A particle on a graph of seven sites and ten bonds with four leads

A particle hops with amplitude −1 along the bonds 1–2, 1–3, 1–4, 2–3, 2–4, 3–4, 3–5, 4–5, 5–6, 5–7, and along semi-infinite chains: one at site 2, one at site 3, one at site 5 and one at site 7. The graph's sites have energies ε, and the chains' sites 0. Is the bottom of the spectrum, E₀, a bound state below the band edge −2?
  (a) ε = (0, 1, −1, 0, 1, 1, 1)
  (b) ε = (0, 1, 0, 1, 0, 0, 1)
  (c) ε = (2, 1, 3, 0, 0, 3, 0)
  (d) ε = (−1, 0, 1, 0, 1, 0, −1)

Bounds are rounded outwards (lower ones down, upper ones up). Percentages come from the rounded numbers as printed.

(a) No hopping is positive, so for any positive ψ, H minus the ratios Hψ/ψ is a sum of squares. The least ratio is therefore a lower bound, even if ψ is not normalizable. Let ψ change by a factor x with each step out along a chain, where the ratio is then −x − 1/x. With x = 3/10 and ψ = (18, 16, 29, 21, 13, 3, 3), Hψ on the graph is
  −16 − 29 − 21 = −66, 16 − 18 − 29 − 21 − 24/5 = −284/5, −29 − 18 − 16 − 21 − 13 − 87/10 = −1057/10, −18 − 16 − 29 − 13 = −76, 13 − 29 − 21 − 3 − 3 − 39/10 = −469/10, 3 − 13 = −10, 3 − 13 − 9/10 = −109/10
The least ratio is −11/3 there and −109/30 outside, so E₀ ≥ −11/3 ≥ −3.6667.

For an upper bound, take x = 1/3 and ψ = (5, 4, 8, 6, 4, 1, 1). A chain at site i has the amplitudes ψᵢx, ψᵢx², …, which add ψᵢ²x²/(1 − x²) to the squared norm and −2ψᵢ²x/(1 − x²) to the energy. Over the chains Σψᵢ² = 97, so ⟨H⟩ = [−2(20 + 40 + 30 + 32 + 24 + 48 + 32 + 24 + 4 + 4) + 16 − 64 + 16 + 1 + 1 − 97·(3/4)]/[159 + 97·(1/8)] = −4950/1369 ≤ −3.6157. As that is below −2, the particle binds.

Hence −3.6667 ≤ E₀ ≤ −3.6157, a gap of 3.2% of the trial state's binding energy (3.6157 − 2 = 1.6157). Numerically (uncertified) E₀ ≈ −3.6271, so the lower bound has 78% of the slack.

(b) With x = 3/8 and ψ = (22, 19, 30, 22, 23, 8, 6), Hψ is
  −19 − 30 − 22 = −71, 19 − 22 − 30 − 22 − 57/8 = −497/8, −22 − 19 − 22 − 23 − 45/4 = −389/4, 22 − 22 − 19 − 30 − 23 = −72, −30 − 22 − 8 − 6 − 69/8 = −597/8, −23, 6 − 23 − 9/4 = −77/4
The least ratio is −36/11 there and −73/24 outside, so E₀ ≥ −36/11 ≥ −3.2728.

For an upper bound, take x = 1/3 and ψ = (7, 6, 9, 7, 7, 2, 2). Over the chains Σψᵢ² = 170, so ⟨H⟩ = [−2(42 + 63 + 49 + 54 + 42 + 63 + 63 + 49 + 14 + 14) + 36 + 49 + 4 − 170·(3/4)]/[272 + 170·(1/8)] = −3778/1173 ≤ −3.2208. As that is below −2, the particle binds.

Hence −3.2728 ≤ E₀ ≤ −3.2208, a gap of 4.3% of the trial state's binding energy (3.2208 − 2 = 1.2208). Numerically E₀ ≈ −3.2236, so the lower bound has 95% of the slack.

(c) With x = 4/9 and ψ = (12, 16, 15, 25, 25, 5, 11), Hψ is
  24 − 16 − 15 − 25 = −32, 16 − 12 − 15 − 25 − 64/9 = −388/9, 45 − 12 − 16 − 25 − 25 − 20/3 = −119/3, −12 − 16 − 15 − 25 = −68, −15 − 25 − 5 − 11 − 100/9 = −604/9, 15 − 25 = −10, −25 − 44/9 = −269/9
The least ratio is −68/25 there and −97/36 outside, so E₀ ≥ −2.72.

For an upper bound, take x = 4/9 and ψ = (3, 4, 4, 7, 7, 1, 3). Over the chains Σψᵢ² = 90, so ⟨H⟩ = [−2(12 + 12 + 21 + 16 + 28 + 28 + 28 + 49 + 7 + 21) + 18 + 16 + 48 + 3 − 90·(72/65)]/[149 + 90·(16/65)] = −2.68. As that is below −2, the particle binds.

Hence −2.72 ≤ E₀ ≤ −2.68, a gap of 5.9% of the trial state's binding energy (2.68 − 2 = 0.68). Numerically E₀ ≈ −2.6868, so the lower bound has 83% of the slack.

(d) With x = 1/3 and ψ = (19, 16, 15, 17, 10, 3, 5), Hψ is
  −19 − 16 − 15 − 17 = −67, −19 − 15 − 17 − 16/3 = −169/3, 15 − 19 − 16 − 17 − 10 − 5 = −52, −19 − 16 − 15 − 10 = −60, 10 − 15 − 17 − 3 − 5 − 10/3 = −100/3, −10, −5 − 10 − 5/3 = −50/3
The least ratio is −60/17 there and −10/3 outside, so E₀ ≥ −60/17 ≥ −3.5295.

For an upper bound, take x = 1/3 and ψ = (8, 7, 6, 7, 4, 1, 2). Over the chains Σψᵢ² = 105, so ⟨H⟩ = [−2(56 + 48 + 56 + 42 + 49 + 42 + 24 + 28 + 4 + 8) − 64 + 36 + 16 − 4 − 105·(3/4)]/[219 + 105·(1/8)] = −6470/1857 ≤ −3.4841. As that is below −2, the particle binds.

Hence −3.5295 ≤ E₀ ≤ −3.4841, a gap of 3.1% of the trial state's binding energy (3.4841 − 2 = 1.4841). Numerically E₀ ≈ −3.4880, so the lower bound has 91% of the slack.